Is the CCSD density matrix that of any state? HBeNa with Na–Be at 4.6 Å, (4e, 9o)

The model geometry is linear, with these bond lengths in Å: Na–Be 2.69; Be–H 1.37. From there Na–Be is set to 4.6 Å, the pieces moving rigidly. H is the Coulomb Hamiltonian of 4 electrons in the 9 natural orbitals of a ¹A₁ CASSCF/cc-pVDZ solution, with 6 inner orbitals (4 a₁, 1 b₁, 1 b₂) kept full. This finite model is defined by its integrals in double precision, and its lower bounds say nothing about the continuum.

Orbitals (C2v labels; main atomic weights; outer means beyond the valence shells):
1 (a₁): σ(Be–H); H 1s 66%, Be 2s 27%
2 (a₁): σ(Na–Be); Na 3s 49%, Be 2s 31%
3 (a₁): σ*(Na–Be); Na 3s 51%, Be 2s 28%
4 (a₁): σ*(Be–H); Be 2p 62%, H 1s 22%
5 (b₁), 6 (b₂): Be 2pπ
7 (a₁): outer σ
8 (b₁), 9 (b₂): outer π

The determinant Φ with occupations |220000000⟩ lies at −176.9595 hartree. E is H's lowest singlet eigenvalue, in millihartree (mEh) from there, and −E will be called the correlation energy. Which positivity conditions do the CCSD moments break, and does that take the CCSD energy below E?

Energy bounds are rounded outwards (lower ones down, upper ones up), and the Hartree–Fock, MP2, CCSD and CCSD(T) energies towards E. The bounds' gaps, and the percentages that follow, come from the printed numbers.

⟨H⟩ is linear in the one- and two-electron density matrices (the moments), so its minimum under conditions that every state obeys is a lower bound, here certified in interval arithmetic. The minimizing moments are called the optimum. With annihilators a, occupations n = a†a and their total N, ⟨B†B⟩ ≥ 0 for any linear combination B of monomials aa (D), a†a† (Q) or a†a (G). For aaa (T1) or a†aa (T2), the three-electron terms cancel in ⟨B†B + BB†⟩ ≥ 0. The moments are spin-invariant, and obey the sum rules ⟨X(N − 4)⟩ = ⟨XS_z⟩ = 0 for X = 1 or a†a.

Full CI (172 ¹A₁ functions) gives a state Ψ with the leading weights |220000000⟩ 0.759, |202000000⟩ 0.209, |020200000⟩ 0.0046, |020000200⟩ 0.0024, |020020000⟩ 0.0022, |020002000⟩ 0.0022. Ψ proves E ≤ −85.798 and is numerically exact, so a lower bound's gap to that is its own slack. MP2, CCSD (iterated from the CISD amplitudes) and CCSD(T) are floating-point values for the same H, on the restricted Hartree–Fock solution that Φ relaxes to. Its HOMO–LUMO gap is 0.18 hartree. In mEh from Φ, it lies at −0.876, MP2 at −51.711, CCSD at −83.659 and CCSD(T) at −85.190.

The CCSD moments are symmetrized matrix elements between its left (Λ) and right states. They obey the sum rules and give its energy, but since the two states differ, squares need not be positive. Like the optima, they are uncertified. In this selection, n with no arrow counts both spins, and S is an orbital's spin.
rounded mean of | Ψ | CCSD | DQG+T1+T2 | DQG
n₁ | 1.950 | 1.955 | 1.950 | 1.949
n₂ | 1.557 | 1.585 | 1.557 | 1.551
n₃ | 0.431 | 0.405 | 0.430 | 0.424
n₄ | 0.016 | 0.015 | 0.017 | 0.019
n₅, n₆ | 0.015 | 0.012 | 0.015 | 0.020
n₇ | 0.007 | 0.007 | 0.007 | 0.008
n₈, n₉ | 0.004 | 0.004 | 0.004 | 0.005
a†₃↑a†₃↓a₂↓a₂↑ | −0.405 | −0.398 | −0.405 | −0.402
a†₄↑a†₄↓a₁↓a₁↑ | −0.076 | −0.076 | −0.076 | −0.081
a†₇↑a†₇↓a₁↓a₁↑ | −0.055 | −0.056 | −0.055 | −0.058
S₁·S₂ | −0.005 | −0.004 | −0.005 | −0.003

An eigenvalue is the least value of a condition's mean square over B with coefficients of norm 1. For the CCSD moments:
condition | eigenvalue | its operator B
D | −0.00044 | 0.45 a₄↓a₄↑ − 0.43 a₄↓a₃↑ + 0.43 a₄↑a₃↓ + 0.33 a₅↓a₅↑ + 0.33 a₆↓a₆↑ + …
Q | above −10⁻⁵ | –
G | −0.00024 | 0.54 a†₁↑a₄↑ + 0.54 a†₁↓a₄↓ − 0.30 a†₂↑a₄↑ − 0.30 a†₂↓a₄↓ − 0.25 a†₁↑a₃↑ + …
T1 | −0.00001 | 0.62 a₃↓a₂↑a₁↑ − 0.36 a₄↓a₂↑a₁↑ − 0.35 a₃↑a₂↑a₁↓ + 0.33 a₃↑a₂↓a₂↑ − 0.27 a₃↑a₂↓a₁↑ + …
T2 | −0.0012 | 0.45 n₃↓a₂↑ + 0.44 n₃↑a₂↑ − 0.43 a†₂↓a₃↓a₃↑ + 0.19 n₄↑a₁↑ − 0.18 n₂↓a₂↑ + …

CCSD violates D, for example on orbitals 1 [σ(Be–H)], 2 [σ(Na–Be)], 3 [σ*(Na–Be)] and 4 [σ*(Be–H)]. Take B₁ = a₂↑a₁↑ and B₂ = a₄↑a₃↑.
rounded mean of | Ψ | CCSD
B₁†B₁ = n₁↑n₂↑ | 0.759178 | 0.770713
B₂†B₂ = n₃↑n₄↑ | 0.001753 | 0.000169
B₁†B₂ = a†₁↑a†₂↑a₄↑a₃↑ | −0.012720 | −0.011739
In the last column the cross term's size exceeds the Cauchy–Schwarz limit √(0.770713×0.000169) = 0.011413. For B = B₁ + 58B₂, ⟨B†B⟩ = 0.770713 + 3364×0.000169 − 116×0.011739 = −0.022495, against 5.180750 in Ψ.

CCSD violates G, for example on orbitals 1 [σ(Be–H)], 2 [σ(Na–Be)], 3 [σ*(Na–Be)] and 4 [σ*(Be–H)]. Take B₁ = a†₃↑a₂↓, B₂ = a†₁↑a₄↓ and B₃ = a†₂↑a₄↓.
rounded mean of | Ψ | CCSD
B₁†B₁ = n₂↓(1−n₃↑) = n₂↓ − n₂↓n₃↑ | 0.777079 | 0.791650
B₂†B₂ = (1−n₁↑)n₄↓ = n₄↓ − n₁↑n₄↓ | 0.007575 | 0.007117
B₃†B₃ = (1−n₂↑)n₄↓ = n₄↓ − n₂↑n₄↓ | 0.001921 | 0.000442
B₁†B₂ = a†₂↓a₃↑a†₁↑a₄↓ = −a†₁↑a†₂↓a₄↓a₃↑ | 0.018067 | 0.017253
B₁†B₃ = a†₂↓a₃↑a†₂↑a₄↓ = −a†₂↑a†₂↓a₄↓a₃↑ | −0.005194 | −0.008273
B₂†B₃ = −n₄↓a†₂↑a₁↑ | 0.001270 | 0.001394
For B = B₁ − 13B₂ + 56B₃, the last column gives ⟨B†B⟩ = 0.791650 + 169×0.007117 + 3136×0.000442 − 26×0.017253 − 112×0.008273 − 1456×0.001394 = −0.024283, against 5.180920 in Ψ.

CCSD violates T2, for example on orbitals 1 [σ(Be–H)], 2 [σ(Na–Be)], 5 [Be 2pπ] and 8 [outer π]. Take B₁ = a†₁↓a₈↑a₅↑, B₂ = a†₈↓a₅↑a₂↑, B₃ = a†₅↓a₈↑a₁↑ and B₄ = a†₅↓a₈↑a₂↑, with {B₂†, B₃} = 0 (braces are anticommutators).
rounded mean of | Ψ | CCSD
{B₁†, B₁} = (1−n₁↓)n₅↑n₈↑ + n₁↓(1−n₅↑)(1−n₈↑) = n₁↓ − n₁↓n₅↑ − n₁↓n₈↑ + n₅↑n₈↑ | 0.971952 | 0.975161
{B₂†, B₂} = n₂↑n₅↑(1−n₈↓) + (1−n₂↑)(1−n₅↑)n₈↓ | 0.003425 | 0.003517
{B₃†, B₃} = n₁↑(1−n₅↓)n₈↑ + (1−n₁↑)n₅↓(1−n₈↑) | 0.004305 | 0.003517
{B₄†, B₄} = n₂↑(1−n₅↓)n₈↑ + (1−n₂↑)n₅↓(1−n₈↑) | 0.003369 | 0.001948
{B₁†, B₂} = −[n₅↑ + (1−n₅↑)]a†₈↑a†₈↓a₂↑a₁↓ = −a†₈↑a†₈↓a₂↑a₁↓ | −0.001625 | −0.002122
{B₁†, B₃} = −[n₈↑ + (1−n₈↑)]a†₅↑a†₅↓a₁↓a₁↑ = −a†₅↑a†₅↓a₁↓a₁↑ | 0.052880 | 0.051234
{B₁†, B₄} = [n₈↑ + (1−n₈↑)]a†₅↑a†₅↓a₂↑a₁↓ = a†₅↑a†₅↓a₂↑a₁↓ | −0.026335 | −0.022841
{B₂†, B₄} = −[n₂↑ + (1−n₂↑)]a†₅↑a†₅↓a₈↓a₈↑ = −a†₅↑a†₅↓a₈↓a₈↑ | −0.001407 | −0.001397
{B₃†, B₄} = [(1−n₅↓)n₈↑ − n₅↓(1−n₈↑)]a†₁↑a₂↑ = −(n₅↓ − n₈↑)a†₁↑a₂↑ | −0.002261 | −0.002142
For B = B₁ − 10B₂ − 28B₃ − 28B₄, the last column gives ⟨B†B + BB†⟩ = 0.975161 + 100×0.003517 + 784×0.003517 + 784×0.001948 + 20×0.002122 − 56×0.051234 + 56×0.022841 − 560×0.001397 − 1568×0.002142 = −0.077123, against 1.543680 in Ψ.

The lower bounds L are:
conditions | L | gap over −E | seconds
DQ | −131.525 | 53% | 0.5
DQG | −88.828 | 3.5% | 0.7
DQG+T1 | −88.412 | 3.0% | 1.2
DQG+T1+T2 | −85.868 | 0.082% | 6.5
Each comes with an identity ⟨H⟩ − L = a sum of squares, which holds for any moments that obey the sum rules. Split by condition, the certificates found give, in mEh:
certificate | moments | D | Q | G | T1 | T2 | rounding | ⟨H⟩ − L
DQ | Ψ | 36.267 | 9.459 | – | – | – | 0.001 | 45.727
DQ | CCSD | 38.082 | 9.783 | – | – | – | 0.001 | 47.866
DQG | Ψ | 0.945 | 0.221 | 1.863 | – | – | 0.001 | 3.030
DQG | CCSD | 2.064 | 0.228 | 2.877 | – | – | 0.000 | 5.169
DQG+T1 | Ψ | 0.769 | 0.000 | 1.295 | 0.549 | – | 0.001 | 2.614
DQG+T1 | CCSD | 1.722 | 0.000 | 2.216 | 0.814 | – | 0.001 | 4.753
DQG+T1+T2 | Ψ | 0.004 | 0.000 | 0.000 | 0.000 | 0.065 | 0.001 | 0.070
DQG+T1+T2 | CCSD | 0.322 | 0.000 | 0.000 | 0.000 | 1.886 | 0.001 | 2.209

CCSD is at least 2.139 mEh above E (about 2.5% of −E), although no state has its moments. CCSD(T) is at least 0.608 mEh above E (about 0.71% of −E). MP2 is at least 34.087 mEh above E (about 40% of −E).